Li²⁺ in a spherical cavity: Temple and Lehmann bounds

In atomic units, H = −½∇² − 3/r acts in the 3D continuum region r < 0.25, with ψ = 0 at r = 0.25. Enclose E, the lowest level with ℓ = 0. Levels are counted within that sector.

Bounds, including intermediate ones, are rounded outwards (lower ones down, upper ones up). Gaps and percentages come from the printed numbers.

If E < ρ ≤ E₂, the second level, then (H − E)(H − ρ) ≥ 0. That gives Temple's E ≥ ⟨H⟩ − variance/(ρ − ⟨H⟩) whenever ⟨H⟩ < ρ. Removing the wall at r = 0.25 lowers every level, to the Coulomb level n = 2, so E₂ ≥ −3²/(2·2²) = −1.125. A share 0.12 of the kinetic energy holds −3/r above its level n = 1, −4.5/0.12. The other 0.88 sees the empty cavity, whose second level exceeds 315.8, so E₂ ≥ 0.88·315.8 − 4.5/0.12 ≥ 240.4. The tangent 3/r ≤ (3/32)/r² + 24 turns the empty cavity's Bessel order 1/2 into 1/4. That function's second positive zero exceeds 5.906, so E₂ ≥ 5.906²/0.125 − 24 ≥ 255.0. Take ρ = 255.

Put r = 0.25x and write the radial function as f(x). On 0 < x < 1,
  Hf = [−8x f″ − 16f′ − 12f]/x.
The measure is x² dx, and f needs f(1) = 0. The first three basis functions are
  f₁ = 1 − x,  Hf₁ = 4/x + 12
  f₂ = x − x²,  Hf₂ = −16/x + 36 + 12x
  f₃ = x² − x³,  Hf₃ = −48 + 84x + 12x²
i, j | ⟨fᵢ, fⱼ⟩ | ⟨fᵢ, Hfⱼ⟩ | ⟨Hfᵢ, Hfⱼ⟩
1, 1 | 1/30 | 5/3 | 112
1, 2 | 1/60 | 14/15 | 108
2, 2 | 1/105 | 13/15 | 1144/5
1, 3 | 1/105 | 3/5 | 584/5
2, 3 | 1/168 | 24/35 | 236
3, 3 | 1/252 | 43/70 | 10128/35

Alone, f₁ has ⟨H⟩ = 50 ≈ 50.00 and variance 860.0. Subtracting 860.0/205 ≈ 4.20 gives E ≥ 45.80.
The 2×2 secular equation ε² − 344ε + 14448 = 0 has roots 48.972 and 295.03 (rounded up), so E ≤ 48.972. Lehmann's vector, which maximizes the Temple bound, is near
  f = 3f₁ − f₂ = 3 − 4x + x²,
  Hf = 28/x − 12x,
with ⟨H⟩ = 49 ≈ 49.00 and variance 409.2. Subtracting 409.2/206 ≈ 1.99 gives E ≥ 47.01.
The 3×3 secular equation ε³ − 1106.00ε² + 275520ε − 1.08985e7 ≈ 0 has roots 48.633, 293.30 and 764.08 (rounded up), so E ≤ 48.633. Lehmann's vector is near
  f = 19f₁ + 5f₂ − 10f₃ = 19 − 14x − 15x² + 10x³,
  Hf = −4/x + 888 − 780x − 120x²,
with ⟨H⟩ = 356280/7321 ≈ 48.66548 and variance 8.9198. Subtracting 8.9198/206.33 ≈ 0.04323 gives E ≥ 48.6222.

More polynomials close the gap, which is given relative to Δ = E₂ − E ≈ 229:
functions | Ritz upper | Temple with Ritz's vector | Lehmann lower | gap/Δ | seconds
1 | 50.1 | 45.8 | 45.8 | 0.019 | 0.001
2 | 49.0 | 47.0 | 47.0 | 0.0087 | 0.002
3 | 48.6330 | 48.5922 | 48.6230 | 4.4e-5 | 0.003
4 | 48.6301 | 48.6268 | 48.6285 | 7.0e-6 | 0.004
6 | 48.62989436 | 48.62989369 | 48.62989407 | 1.3e-9 | 0.006

The lower bound that each floor gives, with three functions (the last is min Hψ/ψ for a polynomial with one node):
floor | ρ | Lehmann
free atom | −1.125 | no bound
shared kinetic energy | 240.4 | 48.62009
inverse-square tangent | 255 | 48.62304
local energy | 277 | 48.62739
At ρ = 255, raising the lower bound from 48.6230 to 48.62989407 closes 69% of the 3-function gap.

Local-energy bounds on the lowest level at four values of ℓ:
ℓ | lower | upper
0 | 48.62 | 48.63
1 | 139.12 | 139.13
2 | 246.06 | 246.07
3 | 372.42 | 372.43
So E lies below every level of ℓ = 1, 2 and 3.